How much do the electrons of Br²⁵⁺ repel?

Br²⁵⁺ (neon-like bromine) has 10 electrons and a fixed nucleus, with H = Σᵢ(−½∇ᵢ² − 35/rᵢ) + W (continuum, nonrelativistic, atomic units), where W sums 1/rᵢⱼ over 45 pairs. Bound ⟨W⟩ and ⟨Σ1/rᵢ⟩ in an exact ground state, of energy E.

Bounds are rounded outwards (lower ones down, upper ones up). The gap and percentages come from the printed numbers.

The Hartree–Fock determinant 1s² 2s² 2p⁶ ¹S gives E ≤ −2158.6. So for any number t, a lower bound L on H + tW gives, in the ground state, t⟨W⟩ ≥ L − E ≥ L + 2158.6. Smearing the 10 electrons to Gaussians of width s lowers their repulsion, and their difference from a screening charge (charges q shaped like exp(−r²/a²)) has a positive Coulomb energy. Dropping that square gives Onsager's inequality W ≥ Σᵢu(rᵢ) − D, with u(r) = maxₛ[Σq erf(r/√(a² + s²))/r − 1/(√(2π)s)] and D = ΣΣqq′/√(π(a² + a′²)). That leaves independent electrons, whose lowest levels we add up. At t = 0, (q, a) = (1.53, 0.042), (3.77, 0.11), (4.67, 0.2) gives D ≤ 299.05 (the unrounded sum of self-energies near 22.2, 51.5, 43.5 and cross terms near 55.3, 39.5, 87.0). At a few radii, with one term for each Gaussian and the smeared electron's self-energy last, adding the terms as rounded:

r | best s | u(r) | screened charge 35 − ru
0.02 | 0.031 | 31.5 + 36.8 + 26.0 − 12.9 = 81.4 | 33.4
0.05 | 0.038 | 24.1 + 34.4 + 25.4 − 10.5 = 73.4 | 31.3
0.1 | 0.056 | 14.6 + 28.2 + 23.5 − 7.1 = 59.2 | 29.1
0.2 | 0.095 | 7.6 + 17.9 + 18.6 − 4.2 = 39.9 | 27.0
0.5 | 0.25 | 3.04 + 7.47 + 9.09 − 1.60 = 18.00 | 26.0

Lower bounds on the filled levels of −½∇² − 35/r + u are 1s² −537.37, 2s² −107.67, 2p⁶ −102.75, so E ≥ −1906.58 − 299.05 ≥ −2205.7. That gap, 47.1 or 2.2% of the upper bound's size, gets divided by t, so t can't be small, while a large t distorts the atom.

The ground state's kinetic energy is |E| (virial theorem), so rescaling it gives the sharper 2|E| − t⟨W⟩ ≤ 2√(|E||L|). As |E| − √(|E||L|) grows with |E| here, 2158.6 may stand for |E|. The table shows both versions.

t | L | ⟨W⟩, plain | ⟨W⟩, rescaled
−1 | −2450.0 | ≤ 292 | ≤ 283
−0.95 | −2437.3 | ≤ 294 | ≤ 285
−0.7 | −2374.4 | ≤ 309 | ≤ 301
−0.5 | −2325.0 | ≤ 333 | ≤ 327
−0.2 | −2252.7 | ≤ 471 | ≤ 466
0.5 | −2092.1 | ≥ 133 | ≥ 134
1 | −1984.4 | ≥ 174 | ≥ 177
1.5 | −1882.9 | ≥ 183 | ≥ 190
2 | −1787.8 | ≥ 185 | ≥ 194
3 | −1618.1 | ≥ 180 | ≥ 193
5 | −1406.1 | ≥ 150 | ≥ 166

At t = −1, the repulsion is gone, and L = −35²(2/2 + 8/8). Hence ⟨W⟩ ≤ 2(2158.6 − √(2158.6 × 2450.0))/(−1) ≤ 283.

At t = 2, with u and D multiplied by 3, (q, a) = (1.7, 0.046), (3.8, 0.14), (4.44, 0.27) gives 3D ≤ 715.50 (the unrounded sum of self-energies near 75.2, 123, 87.4 and cross terms near 148, 93.3, 188) and, per electron, the lower bounds 1s² −422.19, 2s² −35.95, 2p⁶ −25.99, so H + tW ≥ −1072.22 − 715.50 ≥ −1787.8. Hence ⟨W⟩ ≥ 2(2158.6 − √(2158.6 × 1787.8))/2 ≥ 194.

So 194 ≤ ⟨W⟩ ≤ 283, around the determinant's 275. The width is 32% of that value and 1.9 times the energy gap, and rescaling removed 17% of the plain interval. The virial theorem also gives 35⟨Σ1/rᵢ⟩ = ⟨W⟩ + 2|E|, so ⟨Σ1/rᵢ⟩ is between (194 + 4317.2)/35 ≥ 128.8 and (283 + 4411.4)/35 ≤ 134.2. The determinant has 2 × 34.52 + 2 × 7.82 + 6 × 7.76 ≈ 131.2, subshell by subshell. The ratio of repulsion to nuclear attraction, ⟨W⟩/(⟨W⟩ + 2|E|), lies between 0.042 and 0.062.